Handy–Bessis bounds for the potential 2/r + 0.25r (two dimensions, ℓ = 2)

A particle in two dimensions has H = p² + V(r), with V = 2/r + 0.25r and ħ = 2m = 1. Its angular momentum is ℓ = 2. Bound the lowest level of this sector, E₀.

Bounds, including derived ones, are rounded outwards (lower ones down, upper ones up). Widths and widening factors come from the printed numbers.

The reduced radial function u obeys −u″ + Uu = Eu, with U = 3.75r⁻² + 2r⁻¹ + 0.25r, and vanishes at the origin like r^(5/2). The lowest state has no node, so μₜ = ∫rᵗ Gu dr, with G = r^(5/2), are the moments of a positive measure. For a test function Gh, (H − E)Gh = GR with
  R = −h″ − 5r⁻¹h′ + (0.25r + 2r⁻¹ − E)h.
At E = E₀, ∫GRu dr = 0. Taking h = rᵗ gives
  0.25μₜ₊₁ − Eμₜ + 2μₜ₋₁ − t(t + 4)μₜ₋₂ = 0
With μ₀ = 1, in terms of E and μ₁,
  μ₋₁ = 0.5E − 0.125μ₁
  μ₂ = −8 + 10E − 2.5μ₁ + 4Eμ₁
  μ₃ = 48 − 32E + 40E² − 8μ₁ − 10Eμ₁ + 16E²μ₁
  μ₄ = 64 + 112E − 128E² + 160E³ + 104μ₁ − 64Eμ₁ − 40E²μ₁ + 64E³μ₁
  μ₅ = −1408 + 1792E + 128E² − 512E³ + 640E⁴ − 256μ₁ + 1008Eμ₁ − 384E²μ₁ − 160E³μ₁ + 256E⁴μ₁

Their Hankel matrix must be positive, also when weighted by r⁻¹. For instance,
  μ₂ − μ₁² = −8 + 10E − 2.5μ₁ + 4Eμ₁ − μ₁² ≥ 0
  μ₁μ₃ − μ₂² = −64 + 160E − 100E² + 8μ₁ + 82Eμ₁ − 40E²μ₁ − 14.25μ₁² + 10Eμ₁² ≥ 0
Where that fails, some h has R > 0, which the integral above forbids at E₀. At E = 1.86,
  h = r³ + 1000r² − 17000r + 76400
  h′ = 3r² + 2000r − 17000
  h″ = 6r + 2000
  R = 0.25r⁴ + 248.14r³ − 6108r² + 52699r − 188104 + 237800r⁻¹
R is positive for r > 0, with minimum 130 at r ≈ 3.58. As h > 0 too, the local energy E + R/h exceeds E, and E₀ > 1.86 (Barta).
At E = 2.05,
  h = r⁷ + 3000r⁶ − 160000r⁵ + 3400000r⁴ − 36100000r³ + 191000000r² − 393800000r − 68500000
  h′ = 7r⁶ + 18000r⁵ − 800000r⁴ + 13600000r³ − 108300000r² + 382000000r − 393800000
  h″ = 42r⁵ + 90000r⁴ − 3200000r³ + 40800000r² − 216600000r + 382000000
  R = 0.25r⁸ + 747.95r⁷ − 46148r⁶ + 1183923r⁵ − 16495000r⁴ + 135755000r³ − 671000000r² + 1930265000r − 2939175000 + 1832000000r⁻¹
R is positive for r > 0, with minimum 41000 at r ≈ 9.38. Here h changes sign at r ≈ 8.98. Kept only where h < 0, so that hR < 0, the test function is a trial state of energy below E, so E₀ < 2.05.
The table has the best bounds found as more moments are used, each with an exactly checked h. Diagonalization guides the search for E. The interval's width is relative to the first excitation energy in this sector, E₁ − E₀ ≈ 0.500.

moments up to | matrix size | E₀ | width | seconds
r² | 2 | ≥ 1.41 | — | 0.03
r⁴ | 3 | ≥ 1.87 | — | 0.04
r⁶ | 4 | [1.969, 2.49] | 1.0 | 0.05
r⁸ | 5 | [1.992, 2.039] | 0.094 | 0.06
r¹⁰ | 6 | [2.005, 2.0223] | 0.035 | 0.06
r¹² | 7 | [2.0178, 2.0209] | 0.0062 | 0.08
r¹⁴ | 8 | [2.01858, 2.0194] | 0.0016 | 0.08
r¹⁶ | 9 | [2.01861, 2.018767] | 3.1×10⁻⁴ | 0.1
r²⁰ | 11 | [2.0187201, 2.0187267] | 1.3×10⁻⁵ | 0.1
r²⁴ | 13 | [2.01872177, 2.01872202] | 5.0×10⁻⁷ | 0.2
r²⁸ | 15 | [2.018721949, 2.018721957] | 1.6×10⁻⁸ | 0.3

With moments up to r⁸: leaving out the matrix weighted by r⁻¹ widens the interval to [1.992, 2.11], by a factor of 2.5. Any positive factor may multiply both the measure and the test function, which changes the recursion. With moments up to r⁸, and factors scaled to the diagonalized state's size:

factor | E₀ | width
exp(−0.3r) | [2.010, 2.025] | 0.030
exp(−0.6r) | [2.0172, 2.024] | 0.014
exp(−1.6r) | [2.0139, 2.0215] | 0.015

With the factor exp(−0.6r),
  R = −h″ + (1.2 − 5r⁻¹)h′ + (0.25r − 0.36 + 5r⁻¹ − E)h
  0.25μₜ₊₁ − [0.36 + E]μₜ + 0.2(6t + 25)μₜ₋₁ − t(t + 4)μₜ₋₂ = 0
At E = 2.017,
  h = r⁷ − 44r⁶ + 730r⁵ − 5360r⁴ + 14300r³ − 2500r² + 58700r + 62000
  h′ = 7r⁶ − 264r⁵ + 3650r⁴ − 21440r³ + 42900r² − 5000r + 58700
  h″ = 42r⁵ − 1320r⁴ + 14600r³ − 64320r² + 85800r − 5000
  R = 0.25r⁸ − 13.377r⁷ + 300.488r⁶ − 3689.01r⁵ + 26985.72r⁴ − 119994.1r³ + 315117.5r² − 442829.9r + 246566 + 16500r⁻¹
R is positive for r > 0, with minimum 6.5 at r ≈ 4.89. Also h > 0, so E₀ > 2.017.
At E = 2.026,
  h = r⁷ + 1000r⁶ − 27000r⁵ + 220000r⁴ − 283000r³ − 1730000r² − 4990000r − 4600000
  h′ = 7r⁶ + 6000r⁵ − 135000r⁴ + 880000r³ − 849000r² − 3460000r − 4990000
  h″ = 42r⁵ + 30000r⁴ − 540000r³ + 2640000r² − 1698000r − 3460000
  R = 0.25r⁸ + 247.614r⁷ − 9122.6r⁶ + 131545r⁵ − 952670r⁴ + 3613738r³ − 6593520r² + 3897140r + 797600 + 1950000r⁻¹
R is positive for r > 0, with minimum 38000 at r ≈ 5.74. Here h changes sign at r ≈ 10.0, so E₀ < 2.026.

moments up to | E₀ with this factor | width | seconds
r² | ≥ 1.88 | — | 0.02
r⁴ | [1.92, 2.10] | 0.36 | 0.04
r⁶ | [2.005, 2.040] | 0.070 | 0.05
r⁸ | [2.0172, 2.024] | 0.014 | 0.05
r¹⁰ | [2.0175, 2.01893] | 0.0029 | 0.06
r¹² | [2.018674, 2.01886] | 3.7×10⁻⁴ | 0.08
r¹⁴ | [2.018713, 2.018730] | 3.4×10⁻⁵ | 0.09
r¹⁶ | [2.0187189, 2.01872238] | 7.0×10⁻⁶ | 0.1
r²⁰ | [2.018721924, 2.018721967] | 8.6×10⁻⁸ | 0.2

Together, these bounds put E₀ in [2.018721949, 2.018721957]. E₀ is concave in the coefficient of r in V, with slope ⟨r⟩. The same method gives E₀ ≥ 1.97065071 at 0.24 and E₀ ≥ 2.06606139 at 0.26. The chords to E₀ ≤ 2.018721957 at 0.25 put ⟨r⟩ in [4.733, 4.808], and diagonalization gives 4.770.

Perturbation theory about the Coulomb potential −3/r, whose lowest state is r^(5/2) exp(−0.6r), multiplies that state by 1 + h₁ + h₂ + …, with
  h₁ = (48r − 5r²)/48
  h₂ = (17911r² − 3820r³ + 225r⁴)/41472
Its partial sums, of the terms as rounded, compare with the best bounds on E₀ as follows.

order | energy term | sum | (sum − nearer bound)/(E₁ − E₀)
0 and 1 | 2.09 | 2.0900 | 0.14
2 | −631/3456 ≈ −0.1826 | 1.9074 | −0.22
3 | ≈ 0.5272 | 2.4346 | 0.83
4 | ≈ −2.9279 | −0.4933 | −5.0
5 | ≈ 21.3106 | 20.8173 | 38

Let E* be the lowest level for ℓ = 3. With test functions r^(7/2) exp(−0.6r) h,
  R = −h″ + (1.2 − 7r⁻¹)h′ + (0.25r − 0.36 + 6.2r⁻¹ − E)h
  0.25μₜ₊₁ − [0.36 + E]μₜ + 0.2(6t + 31)μₜ₋₁ − t(t + 6)μₜ₋₂ = 0
  μ₋₁ = (36 + 100E − 25μ₁)/620
  μ₂ = (−21680 + 3500E + 241μ₁ + 3100Eμ₁)/775
  μ₃ = (459520 − 2042000E + 350000E² − 657824μ₁ + 135700Eμ₁ + 310000E²μ₁)/19375
At E = 2.26,
  h = r⁷ − 43r⁶ + 680r⁵ − 4370r⁴ + 5000r³ + 36000r² + 7300r + 152500
  h′ = 7r⁶ − 258r⁵ + 3400r⁴ − 17480r³ + 15000r² + 72000r + 7300
  h″ = 42r⁵ − 1290r⁴ + 13600r³ − 52440r² + 30000r + 72000
  R = 0.25r⁸ − 13.37r⁷ + 297.26r⁶ − 3541.3r⁵ + 24091.4r⁴ − 89570r³ + 131305r² + 193599r − 921530 + 894400r⁻¹
R is positive for r > 0, with minimum 79 at r ≈ 7.85. Also h > 0, so E* > 2.26.
At E = 2.277,
  h = r⁵ − 34r⁴ + 390r³ − 1460r² − 600r + 800
  h′ = 5r⁴ − 136r³ + 1170r² − 2920r − 600
  h″ = 20r³ − 408r² + 2340r − 2920
  R = 0.25r⁶ − 11.137r⁵ + 199.358r⁴ − 1822.43r³ + 8882.02r² − 21303.8r + 16810.4 + 9160r⁻¹
R is positive for r > 0, with minimum 8.7 at r ≈ 7.09. Here h changes sign at r ≈ 0.597 and 11.1, so E* < 2.277.
Moments up to r²⁰ put E* in [2.262192669, 2.26219274], and E* − E₀ in [0.243470712, 0.243470791].